Lattice gas on a chain with the infinite-range repulsion 64(1/2)ʳ, altered at short range

Each site of an infinite chain holds at most one classical particle, and every pair at distance r costs V(r) = 64(1/2)ʳ, except that V(1) = 12. Bound the least energy per site, E₀, over all configurations of density θ = 2/7, 3/10, 5/11 or 1/2.

Bounds, including those on the terms of a sum, are rounded outwards (lower ones down, upper ones up) after allowing for numerical error, so even a round value can move by one in the last place. Gaps come from the printed bounds.

Number the particles along the chain. The distance from one to its k-th successor is an integer with mean k/θ. If a potential U is convex, Jensen's inequality says that it costs least when that distance takes only the two nearest integers. Summing over k gives Hubbard's lower bound.

Here V = 12, 16, 8, 4, 2, 1, … is not convex, as its second difference is −12 at r = 2. The greatest convex U below V differs from it in U(2) = 28/3 and U(3) = 20/3.

Another bound treats distances below R exactly, by a linear program over the frequencies of R-site windows. The positive tail can be dropped, or kept as a convex potential by extending it linearly inwards. For R = 2 the extension is 24 at r = 1, which leaves −12 for the windows. Hubbard's bound on the convex part is then added to theirs.

At θ = 2/7, k = 1 to 2 cost at least (U(3) + U(4))/2 ≥ 5.3333 and U(7) = 0.5 per particle. Each further 2 in k adds 7 to the distances, and all those terms add at least 0.0511. The sum, times θ, gives E₀ ≥ 1.6812. The most even pattern, 1001000 repeated, has E ≤ 1.8718. Domains that repeat 1000 on 4/21 and 11000100010001000 on 17/21 of the chain do better, with E ≤ 1.7838. So Hubbard's bound leaves a gap of 5.8% of that energy. The table gives the lower bounds from windows, with their gaps.

R | tail dropped | tail kept
2 | 0 (100%) | −1.5569 (187%)
6 | 1.5714 (12%) | 1.7289 (3.1%)
8 | 1.7142 (3.9%) | 1.7735 (0.58%)
10 | 1.7785 (0.30%) | 1.7809 (0.16%)

So 1.7809 ≤ E₀ ≤ 1.7838.

At θ = 3/10, k = 1 to 3 cost at least (2U(3) + U(4))/3 ≥ 5.7777, (U(6) + 2U(7))/3 ≥ 0.6666 and U(10) = 0.0625 per particle. Each further 3 in k adds 10 to the distances, and all those terms add at least 0.0072. The sum, times θ, gives E₀ ≥ 1.9542. The most even pattern, 1001001000 repeated, has E ≤ 2.2210. Domains that repeat 11000100010001000 on 17/30 and 1100010001000 on 13/30 of the chain do better, with E ≤ 2.0707. So Hubbard's bound leaves a gap of 5.6%.

R | tail dropped | tail kept
2 | 0 (100%) | −1.3791 (167%)
6 | 1.8000 (13%) | 2.0209 (2.4%)
8 | 2.0000 (3.4%) | 2.0584 (0.59%)
10 | 2.0649 (0.28%) | 2.0688 (0.092%)

So 2.0688 ≤ E₀ ≤ 2.0707.

At θ = 5/11, k = 1 to 5 cost at least (4U(2) + U(3))/5 = 8.8, (3U(4) + 2U(5))/5 = 3.2, (2U(6) + 3U(7))/5 = 0.7, (U(8) + 4U(9))/5 = 0.15 and U(11) = 0.03125 per particle. Each further 5 in k adds 11 to the distances, and all those terms add at least 0.00902. The sum, times θ, gives E₀ ≥ 5.8592. The most even pattern, 10101010100 repeated, has E ≤ 8.4047. Domains that repeat 110011000 on 9/22 and 1100110011000 on 13/22 of the chain do better, with E ≤ 6.1610. So Hubbard's bound leaves a gap of 4.9%.

R | tail dropped | tail kept
2 | 0 (100%) | 2.9501 (52%)
6 | 5.9090 (4.1%) | 6.1092 (0.84%)
8 | 6.0227 (2.2%) | 6.1546 (0.10%)
10 | 6.1420 (0.31%) | 6.1560 (0.081%)

So 6.1560 ≤ E₀ ≤ 6.1610.

At θ = 1/2, k = 1 costs at least U(2) ≥ 9.3333 per particle. Each further step in k adds 2 to the distances, and all those terms add at least 5.3333. The sum, times θ, gives E₀ ≥ 7.3333. The most even pattern, 10 repeated, has E ≤ 10.6667. Repeating 1100 does better, with E ≤ 7.8001. So Hubbard's bound leaves a gap of 6.0%.

R | tail dropped | tail kept
2 | 0 (100%) | 4.6666 (40%)
6 | 7.5000 (3.8%) | 7.7916 (0.11%)
8 | 7.6250 (2.2%) | 7.7916 (0.11%)
10 | 7.7812 (0.24%) | 7.7994 (0.0090%)

So 7.7994 ≤ E₀ ≤ 7.8001.

The linear programs took 0.6 s.